Ising model on the hexagonal lattice of chains, with J₁, J₂, J₄, W and h

The infinite hexagonal lattice of chains consists of the integer points (x, y, z), with metric R² = 3x² + 3xy + 3y² + 2z². Each site has a spin σ = ±1, and H = Σ J σᵢσⱼ + Σ W σᵢσⱼσₖ − Σ h σᵢ, counting each pair once, with couplings labelled by symmetry class. W acts on every image of the equilateral triangle (0,0,0), (1,0,0), (0,1,0) (2 per site).

class | R² | example | pairs per site
1 | 2 | (0,0,0) to (0,0,1) | 1
2 | 3 | (0,0,0) to (1,0,0) | 3
4 | 8 | (0,0,0) to (0,0,2) | 1

Bound the ground-state energy per site, E₀, for (J₁, J₂, J₄, W, h) = (−5, 5, 3, −2, 17), (3, 1, −3, 1, 9) and (20, −21, 15, −3, 3).

With spatial averages M = ⟨σ⟩, C = ⟨σᵢσⱼ⟩ and T = ⟨σᵢσⱼσₖ⟩, the energy per site is E = J₁C₁ + 3J₂C₂ + J₄C₄ + 2WT − hM. An inequality that holds in every state of a small cluster can be averaged over all the cluster's symmetry images. That makes it a linear constraint on these moments in any configuration, periodic or not. Below, a, b, c, … are the values on a cluster's sites, in order, and brackets give the classes of their pairs. Each step adds a constraint that the last optimum violates, and minimizes E again. The steps were picked from a wider search, with the final certificate known.

For (−5, 5, 3, −2, 17), E = −17M − 5C₁ + 15C₂ + 3C₄ − 4T. Term by term, E ≥ −44 at the moments (M, C₁, C₂, C₄, T) = (1, 1, −1, −1, 1).
On the pair a (0,0,0), b (1,0,0) [in class 2], L₁ = ⟨(1−a)(1−b)⟩ = 1 − 2M + C₂ ≥ 0. It was −2 at the last optimum; now linear programming gives E ≥ −27 at (0, 1, −1, −1, 1).
On the straight row a (0,0,0), b (0,0,1), c (0,0,2) [ab, bc in class 1; ac in 4], ⟨(a−b+c)²⟩ = 3 − 4C₁ + 2C₄ ≥ 1, as the sum is odd, so L₂ = 1 − 2C₁ + C₄ ≥ 0. It was −2; now E ≥ −22 at (0, 0, −1, −1, 1).
On (0,0,0), (1,0,0), (0,1,0) [all pairs in class 2], (a+b+c)² ≥ 1 gives L₃ = 1 + 3C₂ ≥ 0. It was −2; now E ≥ −53/3 at (1/3, 0, −1/3, −1, 1).
On (0,0,0), (0,0,2) [in class 4], L₄ = ⟨(1−a)(1−b)⟩ = 1 − 2M + C₄ ≥ 0. It was −2/3; now E ≥ −52/3 at (1/3, 1/3, −1/3, −1/3, 1).
On (0,0,0), (1,0,0), (0,1,0) [all pairs in class 2; abc in T], L₅ = ⟨(1−a)(1−b)(1−c)⟩ = 1 − 3M + 3C₂ − T ≥ 0. It was −2; now E ≥ −28/3 at (1/3, 1/3, −1/3, −1/3, −1).
The certificate is E + 28/3 = L₁ + (5/2)L₂ + (1/2)L₄ + (14/3)L₅ + (2/3)(1 + T), in which no term is negative. From above, a search of periodic cells suggests σ = −1 only where 2x − 2y − z ≡ 0, 1 mod 6 (6-site cell). Per cell 2 of 6, 12 of 18 and 4 of 6 pairs are antiparallel, which matches the optimum, so E₀ = −28/3.
Relative to the ordering energy (a uniformly random configuration’s energy minus this one’s), 28/3, the gap went 371%, 189%, 136%, 89%, 86%, 0, and dropping one constraint reopens it to 7.1% (L₁), 39% (L₂), 3.6% (L₄) or 86% (L₅). For general couplings the multipliers are h − J₁ − 3J₂ − 2J₄ on L₁, −J₁/2 on L₂, (J₁ + 2J₄)/2 on L₄, (J₁ + 6J₂ + 2J₄ − h)/3 on L₅ and (J₁ + 6J₂ + 2J₄ + 6W − h)/3 on (1 + T). Varying J₄ alone, the proof holds for 5/2 ≤ J₄ ≤ 7/2. Below 5/2 the structure is beaten by σ = −1 only where x − y ≡ 0 mod 3 (3-site cell), with moments (1/3, 1, −1/3, 1, −1).

For (3, 1, −3, 1, 9), E = −9M + 3C₁ + 3C₂ − 3C₄ + 2T. With L₁ to L₅, E ≥ −14 at (1, −1, 1, 1, −1).
On (0,0,0), (0,0,1) [in class 1], L₆ = ⟨(1−a)(1−b)⟩ = 1 − 2M + C₁ ≥ 0. It was −2; now E ≥ −10 at (1/3, −1/3, −1/3, 1, −1).
The certificate is E + 10 = (3/2)L₁ + (1/2)L₃ + 3L₆ + 3(1 − C₄) + 2(1 + T). Take σ = −1 only where 2x − 2y + 3z ≡ 0, 1 mod 6 (6-site cell). Per cell 4 of 6, 12 of 18 and 0 of 6 pairs are antiparallel, which matches the optimum, so E₀ = −10.
Relative to the ordering energy, 10, the gap went 40%, 0, and dropping one constraint reopens it to 40% (L₆). Dropping just L₁ or L₃ costs nothing. The simpler choice of σ = −1 only where y + z ≡ 0 mod 2 (2-site cell) has moments (0, −1, −1/3, 1, 0), so the certificate's nonzero terms are L₁ = 2/3 and 1 + T = 1, and it lies (3/2)·(2/3) + 2·1 = 3 above the lower bound.

For (20, −21, 15, −3, 3), E = −3M + 20C₁ − 63C₂ + 15C₄ − 6T. With L₁ to L₆, E ≥ −104 at (0, −1, 1, −1, 1).
On the sites of L₂, (a+b+c)² ≥ 1 gives L₇ = 1 + 2C₁ + C₄ ≥ 0. It was −2; now E ≥ −84 at (0, 0, 1, −1, 1).
On (0,0,0), (1,0,0), (0,1,0), add these lines, whose means follow the arrows:
  a + b + c → 3M
  −(ab + ac + bc) → −3C₂
  −3abc → −3T
Over 2³ states the least sum is −3, so L₈ = 1 + M − C₂ − T ≥ 0. It was −1; now E ≥ −78 at (0, 0, 1, −1, 0).
The certificate is E + 78 = (9/2)L₄ + 10L₇ + 6L₈ + 57(1 − C₂) + (1/2)(1 + C₄). Take σ = −1 only where z ≡ 0, 1 mod 4 (4-site cell). Per cell 2 of 4, 0 of 12 and 4 of 4 pairs are antiparallel, which matches the optimum, so E₀ = −78.
Relative to the ordering energy, 78, the gap went 33%, 7.7%, 0, and dropping one constraint reopens it to 5.8% (L₄), 26% (L₇) or 7.7% (L₈). As C₁ = (1/2)L₇ − (1/2)(1 + C₄), any configuration within ε of E₀ has −ε ≤ C₁ ≤ (1/20)ε.

The searches whose results were kept took 0.5 s.